Weighted cluster bounds for the Kondo–Heisenberg model on the three-leg ladder at n = 1/3

Spin-½ electrons move on an infinite one-dimensional lattice with sites A, B and C in each cell. Each site i also has a localized spin ½, labelled i′. Each cell's bonds, with the far end's cell offset in brackets, are of three types:
  α (legs): A–A(1), C–C(1)
  β (legs): B–B(1)
  γ (rungs): A–B, B–C
Coordination numbers are 3 for A and C, and 4 for B.

  H = Σ_bonds [−t T_ij + J′ S_i′·S_j′] + Σ_sites J_K S_i·S_i′,

with T_ij = Σ_σ (c†_iσ c_jσ + h.c.), n_i = n_i↑ + n_i↓ and S_i the spin at i. Here t = 1, J′ = 1 and J_K = 2. There are n = 1/3 electrons per site, or 1 per cell, and e is the ground-state energy per site. How well do clusters of 2 to 5 sites bound e from below?

Bounds are rounded outwards (lower ones down, upper ones up), and levels are rounded down unless marked “about”. Unless stated otherwise, gaps and percentages come from the printed numbers.

Single bonds. Sharing each site's terms equally among its bonds writes H − μ Σ n_i, with μ = −3.6, as a sum of two-site operators h.
  α, 2 per cell (1 = A, 2 = A): h = −T_12 + S_1′·S_2′ + (2/3)(S_1·S_1′ + S_2·S_2′) + 1.2(n_1 + n_2). With N = 0 to 4 electrons the lowest levels are −0.75, 47/60 − (1/6)√67 ≥ −0.5809, −0.4206, 191/60 − (1/6)√67 ≥ 1.8191 and 4.05.
  β, 1 per cell (1 = B, 2 = B): h = −T_12 + S_1′·S_2′ + 0.5(S_1·S_1′ + S_2·S_2′) + 0.9(n_1 + n_2). The levels are −0.75, 0.525 − 0.25√31 ≥ −0.8670, −0.9873, 2.325 − 0.25√31 ≥ 0.9330 and 2.85.
  γ, 2 per cell (1 = A, 2 = B): h = −T_12 + S_1′·S_2′ + (2/3) S_1·S_1′ + 0.5 S_2·S_2′ + 1.2 n_1 + 0.9 n_2. The levels are −0.75, −0.7340, −0.7232, 1.3577 and 3.45.
A cell has ⟨Σ n_i⟩ = 1, so e ≥ [2 × (−0.75) − 0.9873 + 2 × (−0.75) − 3.6]/3 = −2.5291.

Upper bounds come from trial states. Uncorrelated sites, filled at random so as to minimize just the on-site terms, have energy −0.5. A Fermi sea among frozen local spins (hardly any net spin) gives e ≤ −1.3450. Matrix-product states of bond dimension 16, 40 and 100 give e ≤ −1.4474, −1.5156 and −1.5402. A gap is the distance from a lower bound to −1.5402, relative to the energy −0.5 + 1.5402 = 1.0402 gained over the uncorrelated sites.

Anderson's clusters. Averaging a ground state over the lattice's symmetries keeps its energy and gives equivalent terms equal means. The equivalent sites are A ~ C. So if a cluster operator h has the same total coefficient, for each type of term, as one cell of H − μ Σ n_i, then 3e − μ = ⟨h⟩, which is at least the lowest level λ of h over all sectors of particle number and Sᶻ. Each bound has its own best μ, and a cluster's means refer to a mixture of the lowest states of h with the right density. Several clusters (I, II, …) may share h, and then their λ add. In equal sharing, each of them counts once for every symmetric copy that it has per cell. The table gives the lower bound on e when each total is shared equally, and when the shares are optimized. Sites are named by position, so B1 is site B of cell 1.
row | sites | shape | bonds | largest sector | equal weights | optimized | gap | seconds
(a) | A0 B0 A1; A0 B0 B1 | path; path | 1α 1γ; 1β 1γ | 56 | −2.2053 | −2.0438 | 48% | 0.2
(b) | A0 B0 A1 B1 | 4-ring | 1α 1β 2γ | 346 | −2.0338 | −2.0338 | 47% | 0.1
(c) | A0 B0 C0 A1 B1 | 4-ring, one dangling site | 1α 1β 3γ | 2252 | −2.1367 | −2.0019 | 44% | 3
(d) | A0 B0 A1 B1 A2 | 4-ring, one dangling site | 2α 1β 2γ | 2252 | −1.9943 | −1.9057 | 35% | 4
With equal weights (c) loses to some smaller cluster.

Number the sites as listed, from 1. Row (a) has bonds α 13, γ 12 in I and β 23, γ 12 in II. In its certificate, at μ = −3.51, h is the sum over rows of the coefficient times the average of the operators.
operators | equal share | mean at equal shares (uncertified) | optimized coefficient, rounded
T_ij on γ bonds, total −2:
  I: T_12 | 1/2 | 0.78 | −1.19
  II: T_12 | 1/2 | 0.48 | −0.81
S_i·S_i′ on A and C, total 4:
  I: S_1·S_1′ | 1/3 | 0.04 | 2.53
  I: S_3·S_3′ | 1/3 | −0.11 | 1.12
  II: S_1·S_1′ | 1/3 | −0.08 | 0.35
S_i·S_i′ on B, total 2:
  I: S_2·S_2′ | 1/3 | −0.23 | 0.21
  II: S_2·S_2′ | 1/3 | 0.11 | 1.21
  II: S_3·S_3′ | 1/3 | −0.26 | 0.58
S_i′·S_j′ on γ bonds, total 2:
  I: S_1′·S_2′ | 1/2 | −0.25 | 1.33
  II: S_1′·S_2′ | 1/2 | −0.54 | 0.67
n_i on A and C, total 7.02:
  I: n_1 | 1/3 | 0.41 | 3.82
  I: n_3 | 1/3 | 0.33 | 2.07
  II: n_1 | 1/3 | 0.14 | 1.13
n_i on B, total 3.51:
  I: n_2 | 1/3 | 0.38 | 0.85
  II: n_2 | 1/3 | 0.43 | 1.64
  II: n_3 | 1/3 | 0.43 | 1.02
The terms that leave no choice add −2 T_13 + 2 S_1′·S_3′ on I; −T_23 + S_2′·S_3′ on II.
With 0, 1, 2, … electrons the lowest levels are about −1.714, −1.732, −1.721, −0.67, 0.88, 5.95, 11.77 on I; −0.859, −0.891, −0.889, −0.03, 1.30, 3.89, 6.72 on II. The proved minima give e ≥ [−1.7323 − 0.8908 − 3.51]/3 ≥ −2.0444. A separate certificate, not shown, has less rounded coefficients, and its own minima over all particle numbers give −2.0438. Equal weights let ⟨S_2·S_2′⟩ in II exceed ⟨S_3·S_3′⟩ in II by 0.37, and the optimum brings both to about −0.08.

Reweighting (a) gains 0.1615, or 24% of its gap at equal weights. By the unrounded bounds of separate runs, reweighting only S_i·S_i′ with S_i′·S_j′ gives 46% of that gain, only n_i gives 17% and only T_ij gives 5%. Reweighting all but S_i·S_i′ with S_i′·S_j′ gives 20%, all but n_i gives 46% and all but T_ij gives over 99%.

The gap 0.5036 of (a) splits among the terms of H by the difference of their uncertified means:
term | coefficient per site | mean in the bound | in the best trial state | part of the gap
T_ij on α bonds | −2/3 | 0.49157 | 0.30692 | 0.1231
T_ij on β bonds | −1/3 | 0.94555 | 0.59135 | 0.1181
T_ij on γ bonds | −2/3 | 0.69388 | 0.65888 | 0.0233
S_i·S_i′ on A and C | 4/3 | −0.03930 | −0.06457 | −0.0337
S_i·S_i′ on B | 2/3 | −0.07699 | −0.06393 | 0.0087
S_i′·S_j′ on α bonds | 2/3 | −0.61028 | −0.34695 | 0.1756
S_i′·S_j′ on β bonds | 1/3 | −0.59469 | −0.29720 | 0.0992
S_i′·S_j′ on γ bonds | 2/3 | −0.34425 | −0.36031 | −0.0107

Result: −1.9057 ≤ e ≤ −1.5402, a gap of 35%. The lower bound comes from row (d), by a separate certificate that is not shown. The best mean-field energy found, −1.3450, is too high by 0.1952 to 0.5607.